Classical Heisenberg spins on the fcc lattice, with J₁, J₂ and J₄

The infinite fcc lattice consists of the integer points (x, y, z) with x + y + z even, with metric R² = x² + y² + z². Each site has a classical unit vector S in three dimensions, and H = Σ J Sᵢ·Sⱼ, counting each pair once, with couplings labelled by symmetry class.

class | R² | example | pairs per site
1 | 2 | (0,0,0) to (1,1,0) | 6
2 | 4 | (0,0,0) to (2,0,0) | 3
4 | 8 | (0,0,0) to (2,2,0) | 6

Bound the ground-state energy per site, E₀, for (J₁, J₂, J₄) = (−12, 4, 5), (8, −4, 1), (20, 13, 5) and (4, 3, 3).

Decimal bounds are rounded outwards (lower ones down, upper ones up). The field that saturates the spins is rounded up, and gaps come from the printed bounds.

The Luttinger–Tisza method relaxes |S| = 1 on every site to ⟨|S|²⟩ = 1 on average. The energy is then a quadratic form in Fourier modes, so E₀ ≥ min λ(k), where λ is Λ = ½ Σ J e^(ik·r), summed over the separations r. Here k·r = ux + vy + wz.
Λ = 2J₁(cos u cos v + cos u cos w + cos v cos w) + J₂(cos 2u + cos 2v + cos 2w) + 2J₄(cos 2u cos 2v + cos 2u cos 2w + cos 2v cos 2w)

Symmetric points of the zone give:
k₁ = (0°, 0°, 0°): 6J₁ + 3J₂ + 6J₄
k₂ = (180°, 0°, 0°): 3J₂ + 6J₄ − 2J₁
k₃ = (180°, 90°, 0°): J₂ − 2J₁ − 2J₄
k₄ = (90°, 90°, 90°): 6J₄ − 3J₂

For (−12, 4, 5), in terms of each class's mean C = ⟨Sᵢ·Sⱼ⟩, the energy per site is E = −72C₁ + 12C₂ + 30C₄ ≥ −114. A squared sum of the spins a, b, c, … of a cluster is never negative, and averaging it over the cluster's symmetry images constrains these means. Brackets give the classes of its pairs. Elaborate squares can do better than simple ones, but are listed only where they match the best bound from λ.
On the centred square a (0,0,0), b (2,0,0), c (1,1,0), d (0,2,0), e (2,2,0) [ac, bc, cd, ce in class 1; ab, ad, be, de in 2; ae, bd in 4], ⟨|a + b − 2c + d + e|²⟩ = 8 − 16C₁ + 8C₂ + 4C₄, so L₁ = 2 − 4C₁ + 2C₂ + C₄ ≥ 0.
On the square a (0,0,0), b (2,0,0), c (0,2,0), d (2,2,0) [ab, ac, bd, cd in 2; ad, bc in 4], ⟨|b + c − a − d|²⟩ = 4 − 8C₂ + 4C₄, so L₂ = 1 − 2C₂ + C₄ ≥ 0. So E + 48 = 18L₁ + 12L₂ ≥ 0.
In floating point, λ = −30, 66, 18, 18 at the symmetric points. A numerical search suggests the line k = (q, 0, 0). Along it, with t = cos q, λ = 48t² − 48t − 30, which is least at t = 1/2, where it is −42. The least found is −42, at k = (60°, 0°, 0°). A grid of N steps along each reciprocal period misses at most B(2π/N)²/8, where B sums bounds on Λ's second derivatives in those phases. With B = 324, the grids N = 8, 64, 512 (refined only where needed, in interval arithmetic) have the least λ = −41.9411, −41.9962, −41.99994, and so prove E₀ ≥ −67.0, −42.39, −42.0061, in 2 s.
Coplanar spins at azimuth k·r on the site at r, with k = (60°, 0°, 0°), all at polar angle 90° (as whenever none is given), have C = (2/3, 1/2, 0) and E = −42. So −42.0061 ≤ E₀ ≤ −42. Relative to the size of the upper bound, the gaps were 171% (bonds), 14% (squares) and 0.015% (Luttinger–Tisza, all from the grid and rounding). The lower bound used only ⟨|S|²⟩ = 1, so it holds for every mode. The uniform mode has eigenvalue −30, so at magnetization M, E ≥ −42.0061 + 12.0061M², and a field h ≥ 24.02, which adds −hM, saturates the spins.

For (8, −4, 1), E = 48C₁ − 12C₂ + 6C₄ ≥ −66.
On the regular tetrahedron a (0,0,0), b (1,1,0), c (1,0,1), d (0,1,1) [all pairs in class 1], ⟨|a + b + c + d|²⟩ = 4 + 12C₁, so L₃ = 1 + 3C₁ ≥ 0. So E + 22 = 6L₂ + 16L₃ ≥ 0.
Here λ = 42, −22, −22, 18 at the symmetric points. The least found is −22, at k₂ and k₃.
Collinear spins with k = (180°, 0°, 0°) have C = (−1/3, 1, 1) and E = −22. So E₀ = −22. The gaps were 200% (bonds) and 0 (squares).

For (20, 13, 5), E = 120C₁ + 39C₂ + 30C₄ ≥ −189.
On the regular octahedron a (1,0,−1), b (1,−1,0), c (0,0,0), d (2,0,0), e (1,1,0), f (1,0,1) [ab, ac, ad, ae, bc, bd, bf, ce, cf, de, df, ef in 1; af, be, cd in 2], ⟨|a + b + c + d + e + f|²⟩ = 6 + 24C₁ + 6C₂, so L₄ = 1 + 4C₁ + C₂ ≥ 0.
On the sites of L₁, L₅ = ⟨|a + b + c + d + e|²⟩ = 5 + 8C₁ + 8C₂ + 4C₄ ≥ 0.
On the regular tetrahedron a (0,0,0), b (2,2,0), c (2,0,2), d (0,2,2) [all pairs in class 4], ⟨|a + b + c + d|²⟩ = 4 + 12C₄, so L₆ = 1 + 3C₄ ≥ 0. So E + 85/2 = 27L₄ + (3/2)L₅ + 8L₆ ≥ 0.
Here λ = 189, 29, −37, −9 at the symmetric points. A numerical search suggests the line k = (q, q, 0). Along it, with t = cos q, λ = 40t⁴ + 92t² + 80t − 23, which is least at t = −0.3851. The least found is −39.2845, at k = (112.7°, 112.7°, 0°). With B = 477, the grids N = 8, 64, 8192 have the least λ = −38.2843, −39.2837, −39.2845, and so prove E₀ ≥ −75.1, −39.86, −39.2846, in 2 s.
Coplanar spins with k = (112.7°, 112.7°, 0°) have C = (−0.2076295, −0.1347687, −0.3037624) and E ≤ −39.2843. So −39.2846 ≤ E₀ ≤ −39.2843. The gaps were 381% (bonds), 8.2% (squares) and 0.00076% (Luttinger–Tisza, all from the grid and rounding).

For (4, 3, 3), E = 24C₁ + 9C₂ + 18C₄ ≥ −51. Better, E + 77/6 = 5L₄ + (1/2)L₅ + (16/3)L₆ ≥ 0.
Here λ = 51, 19, −11, 9 at the symmetric points. The least found is −71/6, at k = (120°, 99.6°, 0°). With B = 171, the grids N = 8, 64, 8192 have the least λ = −11.6569, −11.8315, −11.8333, and so prove E₀ ≥ −24.9, −12.04, −11.8334, in 1 s.
Coplanar spins with k = (60°, 180°, 80.4°) have C = (−0.194461, −0.148125, −0.324063) and E ≤ −11.8333. So −11.8334 ≤ E₀ ≤ −11.8333. The gaps were 331% (bonds), 8.5% (squares) and 0.00085% (Luttinger–Tisza, all from the grid and rounding).